Handy–Bessis bounds for a symmetric top in the potential −15 cos θ − 3 cos²θ, with M = 1 and K = 2

A symmetric top, whose axis is at an angle θ to a field, has H = J² + V with V = −15 cos θ − 3 cos²θ. Energies are in units of the rotational constant B, and leave out the constant (A − B)K². The angular momentum is M = 1 about the field and K = 2 about the axis, and J is not truncated. Bound the lowest level of this sector, E₀.

Bounds, including derived ones, are rounded outwards (lower ones down, upper ones up). Widths come from the printed numbers.

Let z = cos θ, with a prime for d/dz. The lowest state has no node, so μₜ = ∫zᵗ Gψ dz, with G = (1 − z)^(1/2) (1 + z)^(3/2), are the moments of a positive measure. For a test function Gh, (H − E)Gh = GR with
  R = (z² − 1)h″ + (6z − 2)h′ + (−3z² − 15z + 6 − E)h.
At E = E₀, ∫GRψ dz = 0. Taking h = zᵗ gives
  −3μₜ₊₂ − 15μₜ₊₁ + [(t + 2)(t + 3) − E]μₜ − 2tμₜ₋₁ − t(t − 1)μₜ₋₂ = 0
With μ₀ = 1, in terms of E and μ₁,
  μ₂ = (6 − E − 15μ₁)/3
  μ₃ = (−32 + 5E + 87μ₁ − Eμ₁)/3
  μ₄ = (594 − 101E + E² − 1617μ₁ + 30Eμ₁)/9
  μ₅ = (−3966 + 693E − 10E² + 10767μ₁ − 267Eμ₁ + E²μ₁)/9
  μ₆ = (84990 − 15315E + 293E² − E³ − 230967μ₁ + 6906Eμ₁ − 45E²μ₁)/27

Their Hankel matrix must be positive, also when weighted by 1 − z². For instance,
  μ₂ − μ₁² = (6 − E − 15μ₁ − 3μ₁²)/3 ≥ 0
  μ₂μ₄ − μ₃² = (492 − 240E + 32E² − E³ − 1908μ₁ + 510Eμ₁ − 15E²μ₁ + 1548μ₁² + 72Eμ₁² − 3E²μ₁²)/27 ≥ 0
Where that fails, some h has R > 0, which the integral above forbids at E₀. At E = −6,
  h = z² + 0.3
  h′ = 2z
  h″ = 2
  R = −3z⁴ − 15z³ + 25.1z² − 8.5z + 1.6
R is positive for −1 < z < 1. As h > 0 too, the local energy E + R/h exceeds E, and E₀ > −6 (Barta).
At E = −3.64,
  h = z⁴ + 1.3z² + 0.78z + 0.44
  h′ = 4z³ + 2.6z + 0.78
  h″ = 12z² + 2.6
  R = −3z⁶ − 15z⁵ + 41.74z⁴ − 29.84z³ + 5.712z² + 0.3992z + 0.0816
R is positive for −1 < z < 1, with minimum 0.035 at z ≈ 0.604. Also h > 0, so E₀ > −3.64.
At E = 0,
  h = −z² − 4z
  h′ = −2z − 4
  h″ = −2
  R = 3z⁴ + 27z³ + 40z² − 44z + 10
R is positive for −1 < z < 1, with minimum 0.59 at z ≈ 0.388. Here h changes sign at z = 0. Kept only where h < 0, so that hR < 0, the test function is a trial state of energy below E, so E₀ < 0.
At E = −3.4,
  h = −z⁴ − 2z³ − 1.6z² − 2.2z − 0.784
  h′ = −4z³ − 6z² − 3.2z − 2.2
  h″ = −12z² − 12z − 3.2
  R = 3z⁶ + 21z⁵ − 10.6z⁴ − 28.2z³ + 21.912z² − 3.72z + 0.2304
R is positive for −1 < z < 1, with minimum 0.018 at z ≈ 0.724. Here h changes sign at z ≈ −0.436, so E₀ < −3.4.
The table has the best bounds found as more moments are used, each with an exactly checked h. Diagonalization guides the search for E. The interval's width is relative to the first excitation energy in this sector, E₁ − E₀ ≈ 10.9.

moments up to | matrix size | E₀ | width | seconds
z² | 2 | [−12.1, 18.2] | 2.8 | 0.04
z⁴ | 3 | [−5.2, −1.3] | 0.36 | 0.04
z⁶ | 4 | [−3.61, −3.43] | 0.017 | 0.05
z⁸ | 5 | [−3.5295, −3.5253] | 3.9×10⁻⁴ | 0.05
z¹⁰ | 6 | [−3.527623, −3.527566] | 5.2×10⁻⁶ | 0.06
z¹² | 7 | [−3.5275981, −3.5275975] | 5.5×10⁻⁸ | 0.07

With moments up to z⁶: without the matrix weighted by 1 − z², only E₀ ≤ 14.2 is found.

Perturbation theory about the free top multiplies its lowest state by 1 + h₁ + h₂ + …, with
  h₁ = (37z + 3z²)/14
  h₂ = (−599z + 24375z² + 3871z³ + 147z⁴)/8232
Its partial sums, of the terms as rounded, compare with the best bounds on E₀ as follows.

order | energy term | sum | (sum − nearer bound)/(E₁ − E₀)
0 and 1 | 2/7 ≈ 0.286 | 0.286 | 0.35
2 | −5944/1029 ≈ −5.776 | −5.490 | −0.18
3 | ≈ 1.707 | −3.783 | −0.023
4 | ≈ 1.924 | −1.859 | 0.15
5 | ≈ −2.472 | −4.331 | −0.074
6 | ≈ −0.790 | −5.121 | −0.15

Let E* be the lowest level for M = 2. With test functions (1 + z)² h,
  R = (z² − 1)h″ + (6z − 4)h′ + (−3z² − 15z + 6 − E)h
  −3μₜ₊₂ − 15μₜ₊₁ + [(t + 2)(t + 3) − E]μₜ − 4tμₜ₋₁ − t(t − 1)μₜ₋₂ = 0
  μ₂ = (6 − E − 15μ₁)/3
  μ₃ = (−34 + 5E + 87μ₁ − Eμ₁)/3
  μ₄ = (624 − 101E + E² − 1629μ₁ + 30Eμ₁)/9
At E = −7.83,
  h = z⁴ − 0.5z³ + 1.5z² + 0.47z + 0.39
  h′ = 4z³ − 1.5z² + 3z + 0.47
  h″ = 12z² − 3z + 3
  R = −3z⁶ − 13.5z⁵ + 52.83z⁴ − 58.825z³ + 27.525z² − 5.5299z + 0.5137
R is positive for −1 < z < 1, with minimum 0.010 at z ≈ 0.747. Also h > 0, so E* > −7.83.
At E = −7.75,
  h = −z⁴ − z³ − 0.5z² − 1.8z − 0.36
  h′ = −4z³ − 3z² − z − 1.8
  h″ = −12z² − 6z − 1
  R = 3z⁶ + 18z⁵ − 33.25z⁴ − 8.85z³ + 38.205z² − 20.15z + 3.25
R is positive for −1 < z < 1, with minimum 0.017 at z ≈ 0.906. Here h changes sign at z ≈ −0.208, so E* < −7.75.
Moments up to z¹² put E* in [−7.8012604, −7.8012602], and E* − E₀ in [−4.2736629, −4.2736621].